Replacing the long-range repulsion in 2-phenylbutadiene by a short-range lower bound

The molecule is C₁₀H₁₀, with the SMILES C=CC(=C)c1ccccc1. Its 10 carbons, numbered in that order, have one π orbital each, and the 10 bonds are 1–2–3–4, 5–6–7–8–9–10, 3–5 and 5–10. The Hamiltonian is H = −Σ tᵢⱼhᵢⱼ + U Σ nᵢ↑nᵢ↓ + Σ Vᵢⱼ(nᵢ − 1)(nⱼ − 1), where hᵢⱼ = Σσ (c†ᵢσ cⱼσ + h.c.) hops along a bond. The hopping tᵢⱼ is 2.6 eV on 1–2 and 3–4, 2.2 eV on 2–3 and 3–5, and 2.4 eV on the other bonds, with U = 11.13 eV. The geometry is idealized as flat, with bonds of 1.4 Å, regular rings, radial bonds from the rings and 120° angles in the chains; 1–2–3–5 and 2–3–5–6 are trans. The last sum has each pair of atoms once. At r Å apart, Vᵢⱼ is the Mataga–Nishimoto form U/(1 + Ur/14.4) rounded to 0.01 eV, which at the shortest distances gives 5.35 eV at 1.40 Å, 3.87 eV at 2.425 Å and 3.52 eV at 2.80 Å.

E₀ is the lowest energy of this finite Pariser–Parr–Pople model with 10 π electrons. How much of the repulsion can a short-range model keep, while staying below it as an operator?

Bounds are rounded outwards (lower ones down, upper ones up), and the uniform repulsion W is rounded down. Errors come from the printed numbers.

Up to one-body terms the repulsion is ½Σᵢⱼ Vᵢⱼnᵢnⱼ, with Vᵢᵢ = U. Some of its rows are:
atom 1: 11.13, 5.35, 3.87, 3.52, 2.88, 2.34, 1.95, 1.87, 2.09, 2.62
atom 2: 5.35, 11.13, 5.35, 3.87, 3.87, 2.88, 2.34, 2.27, 2.62, 3.52
atom 3: 3.87, 5.35, 11.13, 5.35, 5.35, 3.87, 2.88, 2.62, 2.88, 3.87
atom 4: 3.52, 3.87, 5.35, 11.13, 3.87, 3.52, 2.62, 2.27, 2.34, 2.88
atom 5: 2.88, 3.87, 5.35, 3.87, 11.13, 5.35, 3.87, 3.52, 3.87, 5.35
atom 6: 2.34, 2.88, 3.87, 3.52, 5.35, 11.13, 5.35, 3.87, 3.52, 3.87
atom 7: 1.95, 2.34, 2.88, 2.62, 3.87, 5.35, 11.13, 5.35, 3.87, 3.52
atom 8: 1.87, 2.27, 2.62, 2.27, 3.52, 3.87, 5.35, 11.13, 5.35, 3.87

Put xᵢ = nᵢ − 1, so that Σxᵢ = 0; all eigenvalues below are on such neutral vectors. If V − W is positive semidefinite on them, dropping ½x·(V − W)x can only lower the energy. This is Onsager's argument, and it leaves the repulsion W and a one-body potential. The simpler model's ground state, tried in the full H, also gives an upper bound. A uniform on-site W can be as large as V's least eigenvalue, 4.512 eV, whose charge pattern is (0.09, −0.23, 0.44, −0.17, −0.54, 0.34, −0.25, 0.23, −0.25, 0.35). With W = 4.51 eV, the dropped term's mean in H's numerical ground state is spread over V's eigenvectors as follows.

eigenvalue v | ⟨x²⟩ along it | ½(v − 4.51)⟨x²⟩
4.512 | 0.6088 | 0.001
4.860 | 0.5504 | 0.096
5.355 | 0.4687 | 0.198
5.434 | 0.4669 | 0.216
6.229 | 0.4429 | 0.381
7.527 | 0.1851 | 0.279
8.959 | 0.1987 | 0.442
9.612 | 0.1547 | 0.395
15.000 | 0.0376 | 0.197

A small semidefinite program then chooses, for each of three ranges, a W that is positive semidefinite on neutral vectors and makes that mean nearly least, and V − W ⪰ 0 is checked exactly after rounding. The table has each entry where some W isn't 0.

atom or pair | V | W on-site | W up to one bond | W up to two bonds
1 | 11.13 | 7.23 | 7.59 | 6.47
2 | 11.13 | 3.30 | 6.70 | 6.84
3 | 11.13 | 4.83 | 5.77 | 7.33
4 | 11.13 | 4.87 | 6.51 | 7.22
5 | 11.13 | 3.08 | 5.60 | 5.75
6 | 11.13 | 5.60 | 6.76 | 6.19
7 | 11.13 | 3.65 | 6.96 | 8.63
8 | 11.13 | 5.69 | 6.65 | 9.27
9 | 11.13 | 3.55 | 7.26 | 8.38
10 | 11.13 | 5.80 | 6.40 | 5.71
1–2 | 5.35 | 0 | 1.55 | 1.10
2–3 | 5.35 | 0 | 0.79 | 1.69
3–4 | 5.35 | 0 | 0.59 | 1.69
3–5 | 5.35 | 0 | 0.60 | 1.31
5–6 | 5.35 | 0 | 1.01 | 0.31
5–10 | 5.35 | 0 | 0.77 | 0.13
6–7 | 5.35 | 0 | 1.52 | 1.74
7–8 | 5.35 | 0 | 1.32 | 3.21
8–9 | 5.35 | 0 | 1.46 | 3.11
9–10 | 5.35 | 0 | 1.54 | 1.44
1–3 | 3.87 | 0 | 0 | 0.26
2–4 | 3.87 | 0 | 0 | 0.59
2–5 | 3.87 | 0 | 0 | 0.33
3–6 | 3.87 | 0 | 0 | 0.13
3–10 | 3.87 | 0 | 0 | 0.19
4–5 | 3.87 | 0 | 0 | 0.29
5–7 | 3.87 | 0 | 0 | 0.03
5–9 | 3.87 | 0 | 0 | −0.10
6–8 | 3.87 | 0 | 0 | 0.68
6–10 | 3.87 | 0 | 0 | −0.76
7–9 | 3.87 | 0 | 0 | 1.38
8–10 | 3.87 | 0 | 0 | 0.57

Each interacting model's energy is certified by Barta's inequality in Lieb's cone of spin-reflection-positive states, in about 0.3 s. The best determinant found, which breaks spin symmetry with |n↑ − n↓| up to 0.63, gives −16.599 eV, which is 2.560 eV above the last row's upper bound. Errors are measured from that bound, as shares of this correlation energy.

W | largest eigenvalue of V − W | dropped term's mean in H's state | Σ⟨nᵢ↑nᵢ↓⟩ in the simpler model | E₀ ≥ | E₀ ≤ | lower bound's error
none (Hartree) | 15.00 | 9.226 | 2.50 | −31.266 | −16.255 | 473%
uniform on-site | 10.49 | 2.205 | 1.78 | −21.618 | −18.871 | 96%
on-site | 10.29 | 1.899 | 1.74 | −21.289 | −18.891 | 83%
up to one bond | 6.24 | 0.653 | 1.62 | −19.844 | −19.126 | 27%
up to two bonds | 5.05 | 0.309 | 1.59 | −19.482 | −19.145 | 13%
all of V | 0.00 | 0.000 | 1.56 | −19.160 | −19.159 | –

Cutting V off in the fluctuations x, while keeping the one-body potential, isn't safe. Taking U alone or U and the bonds' Vᵢⱼ as W leaves least eigenvalues of −6.62 and −8.17 eV in V − W, and gives energies of about −12.977 and −19.630 eV, the first of which is above E₀.